Diffusion coefficient of a lattice gas whose particles have two internal states

Each site of an infinite chain is empty (0) or holds one particle, in state X or Y. Strings of adjacent sites change at these rates:
X0 ⇌ 0X: 1 both ways
X ⇌ Y: 2 forward, 6 back
XX ⇌ YY: 1 forward, 9 back
In equilibrium the sites are independent, and 0, X, Y have probabilities 1/3, 1/2, 1/6. Particles are conserved, so there is no gap: if nothing else is conserved, hydrodynamics predicts that a wave of small wave number k relaxes at the rate Dk². Bound the Green–Kubo coefficient D.

Bounds are rounded outwards (lower ones down, upper ones up). Percentages come from the printed bounds, and the one after “at least” is rounded down.

The density is 2/3, and the particle number's variance per site is χ = 2/9. By the Varadhan–Spohn formula, Dχ is the infimum of ΣPc(d + δG)². The sum is over the forward moves, of probability P, rate c and particle displacement d, and δG is the change in any weighted count G of local patterns. G = 0 gives Dχ ≤ (1/6) = 1/6, so D ≤ 3/4.

Upper bounds. Let N count a pattern, with * for any site. Scaling one count optimally removes b²/A, where b = ΣPc·d·δG and A = ΣPc·δG². For G = N(XY) − N(YX), the flux Pc splits by (d, δG), apart from (0, 0), as (0, −1): 5/18, (0, 1): 5/18, (1, 0): 25/216, (1, 1): 5/108, (1, 2): 1/216. The distinct gains from a pattern of up to 3 sites that contains no 0, alone or less its mirror image:
G | b | A | D ≤
N(XY) | 1/36 | 47/72 | 0.7447
N(XXY) | 1/72 | 115/288 | 0.7479
N(XYY) | 1/216 | 269/864 | 0.7497
N(XY) − N(YX) | 1/18 | 67/108 | 0.7277
N(XXY) − N(YXX) | 1/36 | 235/432 | 0.7437
N(XYY) − N(YYX) | 1/108 | 1051/3888 | 0.7486
Together, N(XY) − N(YX) and N(XYY) − N(YYX) have A = [[2412,726], [726,1051]]/3888 and b = (1/18, 1/108). The weights −A⁻¹b = (−0.100, 81/2324) remove b·A⁻¹b, and give D ≤ 0.7265.

Lower bounds. Take other reversible rates a, of either sign, on the same moves, such that forward minus backward rates in a window equal h(window less its last site) − h(window less its first). Then ΣPa·δG = 0 for every G, and Cauchy–Schwarz gives Dχ ≥ (ΣPad)²/Σ(Pa²/c).
With each rule padded to 2 sites (an odd extra site goes on the right), take a = 3 for X0→0X, 1 for XX→YX, 3 for XY→YY, −1 for XX→YY, and otherwise 0. Then h = 3[X], where brackets test a pattern. So Dχ ≥ (1/2)²/(9/4), and D ≥ 1/2.
With each rule padded to 3 sites (an odd extra site goes on the right), take a = 4 for X00→0X0, 4 for X0X→0XX, 4 for X0Y→0XY, 1 for 0XX→0YX, 1 for 0XY→0YY, −1 for XX0→XY0, −1 for YX0→YY0, and otherwise 0. Then h = 4[X*] − [XX] − [XY] + 3[YX] + 3[YY]. So Dχ ≥ (2/3)²/(25/9), and D ≥ 18/25.

Optimizing over all patterns, or all such rates, within a window:
sites | independent choices of a | D ≥ | D ≤ | seconds
2 | 1 | 0.5000 | 0.7277 | <0.01
3 | 3 | 0.7200 | 0.726349 | 0.01
4 | 10 | 0.7233 | 0.726315 | 0.08
5 | 28 | 0.72618 | 0.726315 | 0.9
6 | 87 | 0.726284 | – | 0.9

So 0.726284 ≤ D ≤ 0.726315, a width of 0.0043% of the upper bound. The uncorrelated estimate G = 0 is too high by at least 3.2%. With the same rates at other densities (a on 5 sites, G on 4):
density | bound from G = 0 | D ≥ | D ≤
2/11 | 0.7500 | 0.7426 | 0.7428
2/5 | 0.7500 | 0.7347 | 0.7349
6/7 | 0.7500 | 0.7206 | 0.7209
18/19 | 0.7500 | 0.7181 | 0.7185